Weighted clusters for the transverse-field Ising ferromagnet on a modulated square lattice, J = (−1, −0.2, −0.8, −1), h = 2

Spins 1/2 with Pauli matrices X, Y, Z sit on an infinite square lattice with a periodic pattern of couplings. Its 2D cell has six sites (A1, A2, B1, B2, C1, C2), and A2(1,0) is A2 shifted by (1,0) cells. Each cell's twelve bonds form four symmetry classes:
class 1, J₁ = −1: A1–A2, A1–A2(1,0) (making chains)
class 2, J₂ = −0.2: A1–B1, A1–B1(−1,0), A2–B2(0,−1), A2–B2(−1,−1) (making chains)
class 3, J₃ = −0.8: B1–C1, B1–C1(1,0), B2–C2, B2–C2(−1,0) (making chains)
class 4, J₄ = −1: C1–C2, C1–C2(−1,0) (making chains)
H = Σ J ZᵢZⱼ − h Σ Xᵢ counts each bond once, with h = 2. Bound the ground-state energy per site, e.

Bounds are rounded outwards (lower ones down, upper ones up). Gaps and percentages come from the printed numbers.

Let z₁, z₂, z₃, z₄ be the means of ⟨ZZ⟩ over each class and x(A), x(B), x(C) those of ⟨X⟩ over each letter's sites. Then e = −(1/3)z₁ − (2/15)z₂ − (8/15)z₃ − (1/3)z₄ − (2/3)x(A) − (2/3)x(B) − (2/3)x(C). A site's X term anticommutes with its half of its bonds, of norm 1.2 at an A site, 1 at a B site and 1.8 at a C site. Their squares add, so e ≥ −(1/3)√(2² + 1.2²) − (1/3)√(2² + 1²) − (1/3)√(2² + 1.8²) ≥ −2.4198.

Any state bounds e from above. These repeat a unit along the given cell vectors, perhaps with commuting or disjoint gates on top, so that interval arithmetic can evaluate them on the infinite lattice.
optimized unit | repeated by | e ≤
six unentangled spins | (1,0) (0,1) | −2.1046
six spins with 12 commuting gates exp(−iθSᶻSᶻ), one a bond, in local axes | (1,0) (0,1) | −2.1492
one 16-site and one 8-site cluster | (2,1) (2,−1) | −2.1464
one 16-site and one 8-site cluster joined by five 4-site gates | (4,0) (1,1) | −2.1564

For Anderson's cluster bound, spread one cell's total couplings, −2 for z₁, −0.8 for z₂, −3.2 for z₃, −2 for z₄, −4 for x(A), −4 for x(B) and −4 for x(C), over the matching terms in a cluster, to make an operator W. Averaged over its symmetry copies, ⟨W⟩ = 6e in the ground state, so e ≥ λ/6 for its lowest eigenvalue λ. The weights can be tuned, and other terms added with weights that cancel over equivalent places, since neither changes that average. These are four of 28 clusters tried with tuned weights, each the best trade-off of bound and simplicity in its size range, except III, picked as a weaker contrast:
I, B1 with its four neighbours and four further sites: B1, A1, A1(1,0), A2(1,0), C1, C1(1,0), C2, C2(1,0), C2(−1,0)
II, C1 with its four neighbours and six further sites: C1, B1, B1(−1,0), A1, C2, C2(−1,0), B2, C1(1,0), C1(−1,0), A2, A2(1,0)
III, a square with six of its eight neighbours and one further site: B1, C1, C2, C1(1,0), A1, A1(1,0), A2(1,0), B2, B2(1,0), C2(1,0), C2(−1,0)
IV, C1 with its four neighbours and eight further sites: C1, B1, B1(−1,0), A1, C2, C2(−1,0), B2, C1(1,0), C1(−1,0), A1(1,0), A1(−1,0), A2, A2(1,0)

The table has certified lower bounds on e, with the number of free weights in brackets. The gap is from a row's best bound to the best trial state's energy, relative to that energy's magnitude, 2.1564.
cluster | sites | bonds by class | equal weights | tuned weights | added pair terms | added three-site terms | gap | seconds
I | 9 | 2+2+2+4 | −2.2418 | −2.2069 (4) | −2.2038 (12) | −2.2038 (35) | 2.2% | 0.7
II | 11 | 2+2+6+4 | −2.2215 | −2.1908 (7) | −2.1878 (25) | not run | 1.5% | 1
III | 11 | 2+2+6+4 | −2.2208 | −2.1987 (7) | −2.1942 (25) | not run | 1.8% | 2
IV | 13 | 4+4+6+4 | −2.2074 | −2.1835 (10) | −2.1786 (44) | not run | 1.0% | 25
On IV, tuned weights close 47% of the gap from −2.2074 and added pair terms 9.6%.

Number the sites of II from 1 to 11. Each row's terms share its weight evenly.
for | terms | equal weight | mean in a ground state of that W | tuned weight
z₁ | 4–10, 4–11 | −2 | 0.389 | −2
z₂ | 2–4, 3–4 | −0.8 | 0.258 | −0.8
z₃ | 1–2, 1–3 | −16/15 | 0.397 | −2.1
z₃ | 2–8, 3–9 | −16/15 | 0.359 | −0.8
z₃ | 5–7, 6–7 | −16/15 | 0.363 | −0.3
z₄ | 1–5, 1–6 | −1 | 0.498 | −1.7
z₄ | 5–8, 6–9 | −1 | 0.426 | −0.3
x(A) | 4 | −4/3 | 0.818 | −3.1
x(A) | 10, 11 | −8/3 | 0.917 | −0.9
x(B) | 2, 3 | −8/3 | 0.867 | −3.7
x(B) | 7 | −4/3 | 0.894 | −0.3
x(C) | 1 | −0.8 | 0.714 | −2.4
x(C) | 5, 6 | −1.6 | 0.779 | −1.3
x(C) | 8, 9 | −1.6 | 0.856 | −0.3
Equal weights let x(C) be 0.714 on site 1 but 0.856 on the equivalent site 8. Tuning gives these two terms the weights −2.4 and −0.15, and both means become 0.788 in a mixture of the tuned W's lowest states. With these rounded weights, interval Cholesky factorization proves W ≥ −13.1452, so e ≥ −2.1909. The table's −2.1908 comes from a separate certificate, with the weights tuned to seven decimals.

That optimum still tells apart operators that the lattice makes equivalent. Added terms equalize the set below, the best of up to four tried, using one of the 18 further free weights.
added terms | mean beforehand | weight
Z₁Z₈, Z₁Z₉ | 0.366 | −0.23
Z₅Z₆ | 0.417 | 0.23
The 14 earlier weights are now −2, −0.8, −2.21, −0.79, −0.2, −1.93, −0.07, −3.05, −0.95, −3.83, −0.17, −2.95, −0.72, −0.33. With this rounding, W ≥ −13.1376, so e ≥ −2.1896, a gain of 0.0013. The table's −2.1878 comes from a separate certificate, with all 25 free weights tuned to seven decimals.

The best lower bound is the table's entry for IV with added pair terms, whose certificate isn't printed. So −2.1786 ≤ e ≤ −2.1564, which is 0.0518 to 0.0740 below the unentangled state's −2.1046. Quantum Monte Carlo on 1056 sites at temperature 1/10 gives an uncertified −2.1622 ± 0.0005, 74% of the way from the lower bound to the upper.
uncertified mean | optimum of cluster IV | best trial state | difference × coefficient in e
z₁ | 0.3058 | 0.2963 | 0.0032
z₂ | 0.1581 | 0.1271 | 0.0041
z₃ | 0.3590 | 0.3574 | 0.0009
z₄ | 0.4506 | 0.4576 | −0.0023
x(A) | 0.9033 | 0.9039 | −0.0004
x(B) | 0.8853 | 0.8830 | 0.0015
x(C) | 0.7822 | 0.7595 | 0.0151
The last column adds up to 0.0221, which differs from cluster IV's gap of 0.0222 owing to rounding.

Retuning cluster II, without added terms, at other values of h gives these bounds, beside some of its uncertified means:
h | e ≥ | x(A) | x(B) | x(C)
0.5 | −1.3833 | 0.21 | 0.25 | 0.14
1 | −1.5361 | 0.46 | 0.48 | 0.30
1.5 | −1.8050 | 0.74 | 0.72 | 0.54
2.5 | −2.6385 | 0.94 | 0.95 | 0.89
3 | −3.1096 | 0.96 | 0.97 | 0.94
4 | −4.0780 | 0.98 | 0.99 | 0.97
Used as a trial state at another h, the original ground state has energy e + (−(1/3)x(A) − (1/3)x(B) − (1/3)x(C))(h − 2), which can't be below that row's bound. Since e ≤ −2.1564, h = 3 gives (1/3)x(A) + (1/3)x(B) + (1/3)x(C) ≤ (−3.1096 + 2.1564)/(−1) ≤ 0.954 and h = 1.5 gives (1/3)x(A) + (1/3)x(B) + (1/3)x(C) ≥ (−1.8050 + 2.1564)/0.5 ≥ 0.702.